Weighted Anderson clusters for the spin-(1, ½) Heisenberg comb

Each cell n ∈ ℤ has spins aₙ and bₙ of lengths 1 and ½ (ħ = 1), and

H = Σₙ [aₙ·aₙ₊₁ − aₙ·bₙ].

Bound the ground-state energy per cell, e, by sharing each coupling among its copies in a finite cluster, equally and then optimally.

Gaps and percentage ranges come from the printed, rounded bounds, and the ranges are rounded outwards (lower ends down, upper ends up).

If the translates of K add up to H, then e is at least K's lowest level. All bounds are verified and rounded outwards. On the consecutive sites a₁, b₁, a₂, equal shares give

K = a₁·a₂ − a₁·b₁.

For total spin ½, with a₁ + b₁ of length ½ or 3/2, the matrix is [[−1/3, −√2/3], [−√2/3, −13/6]]. The sectors of K begin at −(5 + √17)/4 ≈ −2.281 for total spin ½ (2 multiplets), (1 − √41)/4 ≈ −1.351 for 3/2 (2) and 0.5 for 5/2 (1). So e ≥ −2.281.

On the consecutive sites a₁, b₁, a₂, b₂, a₃ (written a₁…a₃), equal shares give

K = (1/2) (a₁·a₂ + a₂·a₃) − (1/2) (a₁·b₁ + a₂·b₂).

The sectors of K begin at −1.596 for total spin 0 (4 multiplets), −1.9543 for 1 (9), −1.703 for 2 (8), −0.852 for 3 (4) and 0.5 for 4 (1). So e ≥ −1.955.

The lowest multiplet has ⟨a₁·a₂⟩ = −1.43 and ⟨a₂·a₃⟩ = −1.53; ⟨a₁·b₁⟩ = 0.462 and ⟨a₂·b₂⟩ = 0.491. To first order, moving part of a positive coupling to a copy with a higher mean, or of a negative coupling to a copy with a lower mean, raises the level. Optimizing and rounding gives

K = 0.55 a₁·a₂ + 0.45 a₂·a₃ − a₁·b₁.

The sectors of K begin at −1.555 for total spin 0, −1.9432 for 1, −1.9432 for 2, −0.954 for 3 and 0.5 for 4. So e ≥ −1.944. These shares leave b₂ out altogether.

Matrix-product states of bond dimension χ give e ≤ −1.757 (χ = 2), −1.784 (χ = 4), −1.800 (χ = 8), −1.804 (χ = 16) and −1.805 (χ = 32 to 48). For 10 of the 16 clusters tried, picked by their results, the table has the lower bound with equal shares, that level's total spin, and the bound with optimized shares. A gap is the distance to −1.805 as a fraction of |e| ≈ 1.805.

cluster | spins | states | equal shares | total spin | gap | optimized | gap | time
a₁b₁a₂ | 3 | 18 | −2.281 | ½ | 26% | −2.281 | 26% | 0.01 s
a₁…b₂ | 4 | 36 | −2.281 | 0 | 26% | −2.281 | 26% | 0.01 s
a₁…a₃ | 5 | 108 | −1.955 | 1 | 8.3% | −1.944 | 7.7% | 0.03 s
a₁…b₃ | 6 | 216 | −1.932 | 3/2 | 7.0% | −1.928 | 6.8% | 0.04 s
a₁…a₄ | 7 | 648 | −1.934 | ½ | 7.1% | −1.905 | 5.5% | 0.1 s
a₁…b₄ | 8 | 1296 | −1.928 | 0 | 6.8% | −1.903 | 5.4% | 0.3 s
b₁…b₅ | 9 | 2592 | −1.928 | ½ | 6.8% | −1.903 | 5.4% | 0.8 s
a₁…a₅ | 9 | 3888 | −1.890 | 1 | 4.7% | −1.863 | 3.2% | 0.4 s
a₁…b₅ | 10 | 7776 | −1.877 | 3/2 | 4.0% | −1.857 | 2.9% | 0.9 s
b₁…b₆ | 11 | 15552 | −1.877 | degenerate | 4.0% | −1.857 | 2.9% | 1 s

So −1.857 ≤ e ≤ −1.805. The lower bound comes from the row a₁…b₅, whose shares are listed below. The cluster b₁…b₅, which cuts a₁·a₂, a₁·b₁ on the left and a₅·a₆ on the right, leaves an optimized gap of 0.098, which is 1.7 times the 0.058 of a₁…a₅, which cuts a₀·a₁ on the left and a₅·a₆, a₅·b₅ on the right. On a₁…b₄ optimizing gains 0.025. With the rest kept equal, reweighting aₙ·aₙ₊₁ alone recovers 96% of the unrounded gain; aₙ·bₙ alone, 0.5% (separate gains need not add up).

On a₁…b₅, the rounded shares below, listed from left to right, prove e ≥ −1.857. At the optimum, some state of the lowest level gives all copies of a term one mean. The means are uncertified.

term | copies' means at equal shares | new shares | common mean at the optimum | trial state
aₙ·aₙ₊₁ | −1.53, −1.30, −1.30, −1.53 | 0.17, 0.33, 0.33, 0.17 | −1.389 | −1.334
aₙ·bₙ | 0.46, 0.47, 0.45, 0.47, 0.46 | −0.16, −0.15, −0.38, −0.15, −0.16 | 0.468 | 0.471

The classical energy is −1.5, so fluctuations deepen it by 20.3 to 23.8%. Linear spin-wave theory gives −1.7851, above [−1.857, −1.805].

With coupling J on aₙ·bₙ, the cluster a₁…a₃ has these rounded best shares. The upper bounds use χ ≤ 16.

J | equal-share bound | shares of aₙ·aₙ₊₁ | aₙ·bₙ | e ≥ | e ≤
−0.25 | −1.608 | 0.52, 0.48 | −0.24, −0.01 | −1.602 | −1.471
−0.5 | −1.720 | 0.55, 0.45 | −0.5, 0 | −1.711 | −1.575
−1.5 | −2.196 | 0.55, 0.45 | −1.5, 0 | −2.184 | −2.042
−2 | −2.439 | 0.6, 0.4 | −2, 0 | −2.428 | −2.285